Searching for the best lower bound from a fixed number of operators: the π and unpaired electrons of the radical cation of formaldehyde oxide

CH₂O₂⁺, the radical cation of formaldehyde oxide (SMILES C=[O+][O-], with its heavy atoms numbered from the left). It lies in the xy plane. Bond lengths in Å: C–O2 1.21. We keep 5 electrons in 4 atom-centred combinations of ROHF/6-31G* orbitals of the doublet, and freeze the other 18. They are 1 = pz(C), 2 = pz(O2), 3 = pz(O3), 4 = p(O3).

Let a_p and b_p remove an up and a down electron from orbital p, and E_pq = a_p†a_q + b_p†b_q. Then H = Σ h_pq E_pq + ½ Σ (pq|rs) (E_pq E_rs − δ_qr E_ps) is defined by these rounded integrals, with h_pq = h_qp and (pq|rs) = (qp|rs) = (rs|pq). Any others are set to zero. That can drop small repulsion integrals, apart from their mean field, which we add to h. With that and the rounding, this H is only a model of the active space. Energies are in millihartree.
h11 = −1742, h22 = −2826, h33 = −3065, h44 = −3014, h12 = −143, h13 = 17, h23 = −138
(11|11) = 635, (11|22) = 380, (11|33) = 219, (11|44) = 237, (22|22) = 860, (22|33) = 390, (22|44) = 416, (33|33) = 834, (33|44) = 721, (44|44) = 771
(12|12) = 6, (23|23) = 4, (24|24) = 5, (34|34) = 39
(11|13) = 3, (11|23) = −6, (22|12) = −13, (22|13) = −2, (22|23) = −9, (33|12) = −5, (33|13) = 2, (44|12) = −5, (44|13) = 2

E₀ is the lowest energy of this finite-basis H for 5 electrons with total spin 1/2. ⟨H⟩ is linear in the moments γ_pq = ⟨E_pq⟩ and Γ(pq|rs) = ⟨E_pq E_rs⟩ − δ_qr γ_ps, the spin-free one- and two-electron reduced density matrices (RDMs). As H is real, we can take the state to be real, with γ_pq = γ_qp and Γ(pq|rs) = Γ(rs|pq) = Γ(qp|sr). Minimizing ⟨H⟩ over all values of the moments that meet a chosen set of necessary conditions is a semidefinite program, and gives a lower bound (the variational 2-RDM method, or bootstrap).

Our operators are the excitations E_pq, the triplet excitations M_pq = √6 b_p†a_q, the singlet pairs S_pq = b_q a_p + b_p a_q, the triplet pairs T_pq = √6 a_q a_p, the hole pairs S† and T†, and c_p = √2 a_p and c†. The square roots only clear fractions. Averaging a state over all directions of its spin leaves γ and Γ unchanged, so we always do so, for trial states too. Then γ and Γ determine the averages of our operators' products. Normal ordering gives
⟨E_pq†E_rs⟩ = δ_pr γ_qs + Γ(qp|rs)
⟨M_pq†M_rs⟩ = 3δ_pr γ_qs − Γ(qp|rs) − 2Γ(qs|rp)
⟨T_pq†T_rs⟩ = Γ(pr|qs) − Γ(ps|qr)
For holes, add 2δ_pq w_rs + 2δ_rs w_pq − δ_ps w_rq − δ_rq w_ps to each Γ(pq|rs), where w = δ − γ.

The N-representability conditions that we impose are:
- Sum rules, two for the number of electrons and one for the total spin: Σ γ_pp = 5, Σ_r Γ(pq|rr) = 4γ_pq and Σ Γ(pq|qp) = −4.
- Box bounds: 0 ≤ γ_pp ≤ 2, 0 ≤ Γ(pp|qq) ≤ 4, and any other γ is within ±1 and Γ within ±2.
- ⟨A†A⟩ ≥ 0 for each single operator A above.
- The square O†O has ⟨O†O⟩ ≥ 0 for every real combination O of the operators in a chosen basis, so that their moment matrix ⟨A†B⟩ is positive semidefinite. It has a block for each type of operator, and the constant 1 counts as type E. Complete blocks give the P (S, T), Q (S†, T†) and G (E, M) conditions.

This H is small enough to diagonalize, so we do that first. To make a trial state, we take the main kets of the exact lowest state, and optimize and round their amplitudes. This trial state, which we don't normalize, gives an upper bound. In its kets, pq creates the singlet pair a_p†b_q† + a_q†b_p†, pp creates a_p†b_p†, and a lone p creates a_p†.
ψ = 200|22 33 4⟩ + 147|12 33 4⟩ − 64|13 22 4⟩ + 43|11 33 4⟩ + 21|11 23 4⟩ − 6|22 34 1⟩ + 5|11 22 4⟩ + 5|24 33 1⟩
Its energy is U ≈ −9576.328, and its correlation energy, counted from the determinant of its most occupied natural orbitals, is 23. The orbitals hold 0.60, 1.50, 1.91 and 1.00 electrons, each rounded separately. By the gap we mean U minus the lower bound, and by a gain or loss a rise or fall of the lower bound. We also solve with complete blocks beforehand, and use that bound and E₀ to judge our progress and decide when to stop.

We start with the operators that act on a single orbital:
Complete blocks: c, c†
Block E: 1, E11, E22, E33, E44
Block M: M11, M22, M33, M44
Block S: S11, S22, S33, S44
Block S†: S11†, S22†, S33†, S44†
The bound is then −9794.1.

We may add 8 operators, and want the smallest gap. We first choose them greedily. At each step we look for single operators or small groups that would rule out the current minimizer, and shortlist them, mainly by cheap estimates that use ψ. We try each candidate by solving again, and keep the one that raises the bound most per operator. Those that we show or work through are picked afterwards: the winner, and a sample that favours large gains and violations. Choices are made before rounding, and ties or very near ties are broken arbitrarily. Gains, losses and computed bounds follow from the rounded gaps, so a very small gain or loss shows as zero. Moments, matrix entries, weights and other diagnostics are each rounded from unrounded values, so they can disagree in the last digits, or show as zero when small. Numbers are computed in floating point unless they are called proved. Proved bounds are rounded outwards, and the windows between them come from the printed numbers, as do percentages. By the minimizer we mean the optimal moments, taken near their analytic centre if they aren't unique.

In tables, O combines the new operators, and perhaps some already in the basis, so that its square has a negative average at the minimizer.

Steps 1 and 2, showing only what we keep:
step | gap | add | O | ⟨O†O⟩ | in ψ | gain
1 | 217.8 | E21 | E21 − 0.7 E22 | −3.0 | 0.17 | 51.8
2 | 166.0 | E23 | E23 − 0.8 E22 + 0.6 E44 | −4.4 | 0.66 | 49.9

The dual solution is a certificate: it writes ⟨H⟩ as the bound plus nonnegative terms, such as weighted squares. A term's slack is its value in ψ, so the slacks add up to the gap and show where the bound, or ψ, falls short. In a tight certificate, an operator's square can therefore have a large weight only if the operator nearly annihilates ψ. A certificate's split into squares isn't unique, so squares that we quote in different places can come from different splits. If a square averages to −v at the minimizer, forcing it up to zero should raise the bound by about kv²/2, where k is its stiffness. A new operator often gains more than that, since it allows other squares too. One extra solve gives the stiffness of every square: 1/k = gᵀ(∇²Φ)⁻¹g, where g is the gradient of that average with respect to the independent moments, and Φ = −μ Σ log det is the interior-point solver's barrier, summed over the blocks and scalar inequalities, at the central path's point with μ = gap/200. These estimates can be a poor guide, so we leave them out at steps where box bounds account for much of the gap.

Step 3. The gap is 116.1. We try 22 candidates, and show 14.
Terms with most slack, taking at most one from each block: the square of c1 − 0.8 c2 + 0.51 c3 with weight 127 has 33; the square of E11 + 0.66 E22 − 1.81 + … with weight 280 has 32; 8.0(2 − Γ(13|22)) has 21.
(a) The minimizer has Γ(13|22) = 2 (−0.61 in ψ; coefficient −4 in ⟨H⟩, counting every term with this moment). For A = T12† and B = T23†,
⟨A†A⟩ = 6 − 3γ11 − 3γ22 + Γ(11|22) − Γ(12|21) = 0
⟨A†B⟩ = 3γ13 + Γ(12|23) − Γ(13|22) = −2.04, ⟨B†B⟩ = 6 − 3γ22 − 3γ33 + Γ(22|33) − Γ(23|32) = 0.17
So O = A + B has ⟨O†O⟩ = −3.9, against less than 0.01 in ψ.
Adding T12† and T23† would give the enlarged matrix the lowest eigenvalue −2.0, whose eigenvector's square has stiffness 18, which suggests a gain of 36. They gain 14.0.
(b) The minimizer has Γ(13|22) = 2 (−0.61 in ψ; coefficient −4 in ⟨H⟩), Γ(12|23) = 1.33 (0.40 in ψ; coefficient 0 in ⟨H⟩), γ22 = 1.32, γ33 = 1.62, Γ(11|33) = 1.54, Γ(13|31) = −0.58 and Γ(22|22) = 0.63. For O = M13 + M22,
⟨O†O⟩ = [3γ33 − 2Γ(11|33) − Γ(13|31)] + [3γ22 − 3Γ(22|22)] − 2[2Γ(12|23) + Γ(13|22)] = 2.36 + 2.07 − 9.32 = −4.89, against 5.0 in ψ.
Adding M13 would give eigenvalue −4.6 and stiffness 0.36, so we expect 3.8. It gains 8.5.
(c) The minimizer has Γ(11|33) = 1.54 (1.09 in ψ) and Γ(23|33) = 0.53 (0.21 in ψ; coefficient 0 in ⟨H⟩). For A = E32, B = E11 and C = E33,
⟨A†A⟩ = γ22 + Γ(23|32) = 0.29
⟨A†B⟩ = Γ(11|23) = 0.21, ⟨B†B⟩ = γ11 + Γ(11|11) = 0.88
⟨A†C⟩ = γ23 + Γ(23|33) = 1.00, ⟨B†C⟩ = Γ(11|33) = 1.54, ⟨C†C⟩ = γ33 + Γ(33|33) = 2.87
So O = A + 0.8B − 0.7C has ⟨O†O⟩ = −0.53, against 0.91 in ψ.
Adding E32 would give eigenvalue −0.42 and stiffness 2.2, so we expect 0.2. It gains 21.1.
Gains from other candidates: E13 → 20.1; E31 → 20.8; M21 and M23 → 27.5; M23 → 0.0; M31 → 15.6; S12 → 16.5; S13 → 10.9; S23 → 0.0; S12† → 5.5; T12† and T13† → 0.0; T12†, T13† and T23† → 14.0.
We keep E32, which moves an electron from pz(O2) to pz(O3). The new certificate has E32 in the square of E22 + 0.92 E11 + 0.27 E32 − 0.1 E33 − 1.96 + …, with weight 212, and its cross terms with E32 supply −238 of the coefficient −276 of γ23 in ⟨H⟩.

Step 4. The gap is 95.0. We try 22 candidates, and show 8.
Slack in each block or other part of the certificate, leaving out any that rounds to zero: box bounds 25, single operators 3, E 16, S 12, S† 6, c 25, c† 8.
The off-diagonal moments that lower the minimizer's energy most, relative to ψ, are γ23 = 0.41 (0.21 in ψ; coefficient −276 in ⟨H⟩), γ12 = 0.86 (0.79 in ψ; coefficient −286 in ⟨H⟩) and Γ(11|13) = −2 (−0.07 in ψ; coefficient 6 in ⟨H⟩).
The minimizer has Γ(11|13) = −2 (−0.07 in ψ; coefficient 6 in ⟨H⟩), γ11 = 0.89, γ13 = −0.43, γ33 = 1.63, Γ(11|11) = 0 and Γ(13|31) = −0.74. For O = E11 + E13,
⟨O†O⟩ = [γ11 + Γ(11|11)] + [γ33 + Γ(13|31)] + 2[γ13 + Γ(11|13)] = 0.89 + 0.89 − 4.86 = −3.08, against 1.3 in ψ.
Adding E13 gains 20.6.
Other candidates:
add | O | ⟨O†O⟩ | in ψ | gain
E12 | E12 − 0.9 E32 − 0.8 E11 | −1.6 | 0.45 | 20.6
E31 | E31 + 0.8 E11 − 0.6 E22 | −5.2 | 1.5 | 21.5
M31 | M31 − 0.9 M11 | −7.9 | 0.94 | 16.0
M32 | M32 + 0.8 M22 + 0.5 M11 | −2.0 | 0.09 | 1.6
S12 | S11 − 0.5 S12 | −0.74 | 0.044 | 36.9
S13 | S11 + 0.9 S13 | −6.7 | 0.40 | 12.4
S23† | S33† − 0.5 S23† | −0.22 | 0.010 | 0.9
We keep S12, which takes a singlet pair from pz(C) and pz(O2). To see why S11 and S12 go together, note that S11|11 33 4⟩ = S12|12 33 4⟩. These kets have amplitudes 43 and 147 in ψ, so they cancel in S11 − 0.29 S12. Its square averages to 0.015 in ψ, against 0.12 for S11 alone. The new certificate has S12 in the square of S11 − 0.35 S12 + 0.1 S22, with weight 95, and its cross terms with S12 supply −13 of the coefficient −26 of Γ(12|22) in ⟨H⟩.

Step 5. The gap is 58.1. We try 22 candidates, and show 9.
Slack by part: box bounds 25, single operators 5, E 10, M 1, S 2, S† 1, c 12, c† 2.
Terms with most slack: 8.0(2 − Γ(13|22)) has 21; the square of c1 − 0.68 c2 + 0.43 c3 with weight 83 has 13.
(a) The minimizer has Γ(11|13) = −2 (−0.07 in ψ; coefficient 6 in ⟨H⟩), γ11 = 0.69, Γ(11|11) = 0.04, Γ(11|33) = 0.98 and Γ(13|31) = −0.69. For O = M31 − 0.9 M11,
⟨O†O⟩ = [3γ11 − 2Γ(11|33) − Γ(13|31)] + 0.81[3γ11 − 3Γ(11|11)] + 5.4Γ(11|13) = 0.80 + 1.58 − 10.80 = −8.42, against 0.94 in ψ.
Adding M31 would constrain Γ(13|22) and Γ(11|13), whose box-bound terms have slack 21 + 4 = 25. It gains 15.8.
(b) The minimizer has Γ(13|22) = 2 (−0.61 in ψ; coefficient −4 in ⟨H⟩), γ22 = 1.42, Γ(11|22) = 0.78 and Γ(22|22) = 0.86. For O = E31 + 0.7 E11 − 0.5 E22,
⟨O†O⟩ = [γ11 + Γ(13|31)] + 0.49[γ11 + Γ(11|11)] + 0.25[γ22 + Γ(22|22)] + 1.4Γ(11|13) − Γ(13|22) − 0.7Γ(11|22) = 0.00 + 0.36 + 0.57 − 2.80 − 2.00 − 0.55 = −4.42, against 1.2 in ψ.
Adding E31 would constrain Γ(13|22) and Γ(11|13), whose box-bound terms have slack 21 + 4 = 25. It gains 25.8.
(c) The minimizer has γ33 = 1.51 (1.91 in ψ), Γ(23|33) = 0.60 (0.21 in ψ; coefficient 0 in ⟨H⟩), Γ(23|32) = −0.67 (−1.40 in ψ; coefficient 4 in ⟨H⟩), Γ(22|33) = 2.10 and Γ(33|33) = 1.04. For O = M23 + 0.9 M33,
⟨O†O⟩ = [3γ33 − 2Γ(22|33) − Γ(23|32)] + 0.81[3γ33 − 3Γ(33|33)] − 5.4Γ(23|33) = 1.00 + 1.14 − 3.24 = −1.10, against 0.56 in ψ.
Adding M23 gains 1.0.
Gains from other candidates: M21 → 2.3; M21 and M23 → 26.3; S13 → 12.6; S23 → 11.8; T12, T13 and T23 → 0.4; T12†, T13† and T23† → 16.4.
We keep E31, which moves an electron from pz(C) to pz(O3). The new certificate has E31 in the square of E31 − 0.17 E22 + 0.04 E11 + 0.51 + …, with weight 24, and its cross terms with E31 supply 2.0 of the coefficient 6 of Γ(11|13) in ⟨H⟩.

Steps 6 to 8, showing only what we keep:
step | gap | add | O | ⟨O†O⟩ | in ψ | gain
6 | 32.3 | M21 | M21 + 0.6 M44 | −1.0 | 1.2 | 8.1
7 | 24.17 | E13 | E31 + 0.9 E11 + 0.9 E13 + 0.7 E23 | −1.0 | 0.64 | 7.61
8 | 16.56 | E12 | E11 + 0.7 E31 − 0.5 E12 + 0.5 E13 | −0.36 | 0.28 | 4.34

With 8 operators added, the bound is −9588.55 and the gap is 12.22.

Later choices can make earlier ones redundant, so we next try swaps. We take out each of the added operators in turn, try up to 20 likely others in its place, and list the best of them. For up to seven rounds we make the best swap, unless it gains very little. After the first round, a table may show only the best swap and a random sample of the others.

Swap 1. The gap is 12.22.
take out | gap without it | put in | gap then
E12 | 16.56 | M32 | 13.27
E13 | 19.05 | M12 | 12.13
E21 | 55.3 | S12† | 28.89
E23 | 78.9 | S23† | 58.7
E31 | 30.4 | M12 | 22.18
E32 | 65.4 | M23 | 40.2
M21 | 22.46 | S12† | 17.38
S12 | 26.45 | M12 | 11.37
Without S12, the minimizer has Γ(23|32) = −0.64 (−1.40 in ψ; coefficient 4 in ⟨H⟩) and Γ(12|12) = −0.03 (0.19 in ψ; coefficient 6 in ⟨H⟩). For A = M21, B = M22, C = M12 and D = M33,
⟨A†A⟩ = 3γ11 − 2Γ(11|22) − Γ(12|21) = 0.18
⟨A†B⟩ = 3γ12 − 3Γ(12|22) = 0.42, ⟨B†B⟩ = 3γ22 − 3Γ(22|22) = 1.63
⟨A†C⟩ = −3Γ(12|12) = 0.09, ⟨B†C⟩ = −3Γ(12|22) = −1.80, ⟨C†C⟩ = 3γ22 − 2Γ(11|22) − Γ(12|21) = 2.50
⟨A†D⟩ = −Γ(12|33) − 2Γ(13|32) = 0.05, ⟨B†D⟩ = −Γ(22|33) − 2Γ(23|32) = −0.81, ⟨C†D⟩ = −Γ(12|33) − 2Γ(13|32) = 0.05, ⟨D†D⟩ = 3γ33 − 3Γ(33|33) = 1.52
So O = A − B − 0.7C − 0.4D has ⟨O†O⟩ = −0.87, against 0.16 in ψ.
We swap S12 for M12.

Swap 2. The gap is 11.37.
Terms with most slack: the square of E11 + 0.82 E22 + 0.38 E32 − 1.58 + … with weight 236 has 3.2; the square of S11 − 0.15 S22 + 0.06 S33 + … with weight 36 has 2.6.
take out | gap without it | put in | gap then
E12 | 21.83 | S12 | 13.32
E13 | 17.15 | S12 | 12.13
E21 | 37.8 | M13 | 29.75
E23 | 82.9 | M32 | 53.6
E31 | 22.93 | M13 | 16.05
E32 | 68.6 | M23 | 50.5
M12 | 26.45 | S12 | 12.22
M21 | 36.4 | S12 | 22.46
These swaps would gain very little, if anything, so we stop.

A greedy search favours the blocks that it has already opened. So for each block that lacks more than 4 operators at the start, we also try filling it first, and using the others only once it stops gaining. In both stages we undo any last steps that gain little per operator. These are the operators picked, with the gap after each:
Block E first: we end with the same operators as the greedy search.
Block M first: M12 → 171.8; M32 → 134.3; M31 → 124.3; M21 → 96.9; M23 → 89.6; M13 → 84.3; E13 → 59.2; S13† → 22.22.
Block S first: S12 → 172.5; S23 → 146.4; S13 → 135.2; E23 → 111.7; E21 → 77.7; E32 → 42.5; E31 → 27.54; M21 → 17.51.
Block S† first: S12† → 172.6; S23† → 144.8; S13† → 139.4; E21 and E23 → 84.4; E32 → 61.2; S12 → 34.4; E31 → 17.66.
Block T first: we find no operator or small group in it that is worth adding.
Block T† first: we find no operator or small group in it that is worth adding.
We also try a beam search, with a tighter shortlist. It extends each basis by only its most promising candidates, and keeps the best four such bases of each size, counting those with equal gaps as one. It picks these, with the gap after each: E21 → 166.0; E23 → 116.1; E32 → 95.0; S12 → 58.1; E31 → 32.3; M32 → 27.13; M23 → 19.14; M31 → 11.62.

We can also work downwards, by completing blocks and then repeatedly dropping the new operators that the certificate needs least, until few enough are left:
blocks completed | new operators | gap with them all | left after pruning | gap
all | 48 | 0.654 | E21, E23, E32, M12, M13, M21, M31, S12 | 9.57
We also try completing block E or block M, but even that doesn't beat the greedy choice, so we don't prune them.

The best choice that we kept is E21, E23, E32, M12, M13, M21, M31 and S12, with a gap of 9.57 against the greedy 12.22. It has 5 operators in common with the greedy choice.

Completing every block, which gives all of P, Q and G, would leave a gap of 0.654. Adding the T1 and T2 conditions as well, ⟨O†O + OO†⟩ ≥ 0 for every cubic O, would leave 0.075.

The sum-of-squares certificate for the conditions that we chose, rounded to rational numbers and verified in exact arithmetic, proves E₀ ≥ −9585.91. These are some of its main squares:
weight | operator | slack
313 | E22 + 0.73 E11 − 0.33 E23 − 1.57 + … | 3.2
83 | S11 − 0.47 S12 + 0.14 S22 | 0.5
63 | M21 − 0.46 M22 − 0.14 M11 − 0.14 M13 + … | 0.9
52 | E11 + 0.91 E21 + 0.07 E32 − 1.2 + … | 0.8
46 | S22† + 0.35 S33† − 0.22 S11† + 0.03 S44† | 0.0001
21 | M12 + 0.96 M22 − 0.45 M11 + 0.42 M31 + … | 0.5
The sum E11 + E22 counts the electrons in pz(C) and pz(O2) together, and that number fluctuates much less than its parts: its variance is 0.084 in ψ, against 0.29 for E22 alone.
The operator S22 − 1.7 S12 takes an electron from the antibonding combination of pz(O2) and pz(C), φ2 − 1.7φ1 (where φ_p is orbital p), which holds only 0.14 electrons. So its square averages to only 0.49 in ψ, against 2.1 for S22 alone.
The sum M11 + M22 is √6 times the spin-lowering operator of pz(C) and pz(O2) together, whose spins largely cancel: its square averages to 0.28 in ψ, against 1.6 for M11 alone.

With the trial state, we have proved −9585.91 ≤ E₀ ≤ −9576.32, a window of 9.59, or 42% of ψ's correlation energy. Our earlier diagonalization gave E₀ ≈ −9576.38, so the lower bound is off by 9.53 and the upper by 0.06.